Quantum Max Cut on a 4-regular graph with 8 vertices and 16 edges

On 8 qubits, hᵢⱼ = (1 − SWAPᵢⱼ)/2 projects on a singlet. Bound the top eigenvalue λ of Σ hᵢⱼ over the 16 edges 1–2, 1–3, 1–4, 1–6, 2–3, 2–4, 2–7, 3–4, 3–8, 4–5, 5–6, 5–7, 5–8, 6–7, 6–8, 7–8.

Bounds are rounded outwards (lower ones down, upper ones up). Percentages come from the printed bounds, and the share of λ that the matching achieves is rounded down.

Any state's score bounds λ from below. A maximum cut, {1,4,7,8} | {2,3,5,6}, misses 1–4, 2–3, 5–6, 7–8, and scores 12/2 as a product state. Singlets on the matching 1–6, 2–7, 3–8, 4–5 leave 1/4 on the other edges, and score 4 + 12/4 = 7.

From above, a star of d edges has Σh ≤ (d+1)/2, so the positive parts of 2⟨h⟩ − 1 form a fractional matching. Its dual, yᵢ + yⱼ ≥ 1 with y = 1/2 on every vertex, gives λ ≤ (16 + 4)/2 = 10.

Squares of Hermitian operators are nonnegative, and expand by h² = h and {hᵢⱼ, hᵢₖ} = (hᵢⱼ + hᵢₖ − hⱼₖ)/2. Images are under the 48 symmetries generated by (1 2)(6 7), (3 4)(5 8), (2 3)(7 8) and (1 6)(2 5)(3 8)(4 7).
  (10 − 4(h₁₂ + h₁₃ + h₁₄) − 5h₁₆)² = 100 − 38(h₁₂ + h₁₃ + h₁₄) − 45h₁₆ − 8(h₂₃ + h₂₄ + h₃₄) − 10(h₂₆ + h₃₆ + h₄₆), weight 1, 8 images
The weighted sum is ≥ 0, with constant 8×100 = 800. Dropping non-edges, each coefficient of −h should reach 92:
  12 edges like 1–2: 2×38 + 2×8 = 92
  1–6, 2–7, 3–8, 4–5: 2×45 = 90, short by 2 each
Since h ≤ 1, λ ≤ (800 + 8)/92 < 8.7827.

Diagonalization certifies 8.27945 ≤ λ ≤ 8.27946. Measured from the lower end, the stars are 21% off and these squares 6.1%. At level k of a hierarchy, a semidefinite program finds the best sum of squares of degree-k polynomials in Paulis or swaps:
  Pauli level 1 (3 moments): λ ≤ 10.0001, 21% off
  swap level 1 (15 moments): λ ≤ 8.3393, 0.72% off
  Pauli level 2 (15 moments): λ ≤ 8.3393, 0.72% off
  swap level 1 plus products of two edges (39 moments, 0.1 s): λ ≤ 8.27946, <0.001% off

Uncertified ⟨h⟩ at swap level 1 (in brackets, the top eigenstate), for one edge of each symmetry class: 0.43 (0.42) on 1–2, 0.81 (0.82) on 1–6.

Total spin 4 scores 0. For each lower total spin S, the top eigenvalue, and its bound from swap level 1 with ⟨hS²⟩ = S(S+1)⟨h⟩ imposed:
  S = 3, irrep [7,1], dimension 8 − 1 = 7: 3; bound 3.243
  S = 2, irrep [6,2], dimension 28 − 8 = 20: x/2 ≈ 5.618, where x² − 18x + 76 = 0; bound 5.835
  S = 1, irrep [5,3], dimension 56 − 28 = 28: x/2 ≈ 7.170, where x³ − 32x² + 328x − 1072 = 0; bound 7.506
  S = 0, irrep [4,4], dimension 70 − 56 = 14: x/2 ≈ 8.279, where x³ − 32x² + 304x − 800 = 0; bound 8.340
Only S = 0 has a bound reaching λ.

By the printed squares alone, the matching achieves 7/8.7827 ≥ 79.7% of λ.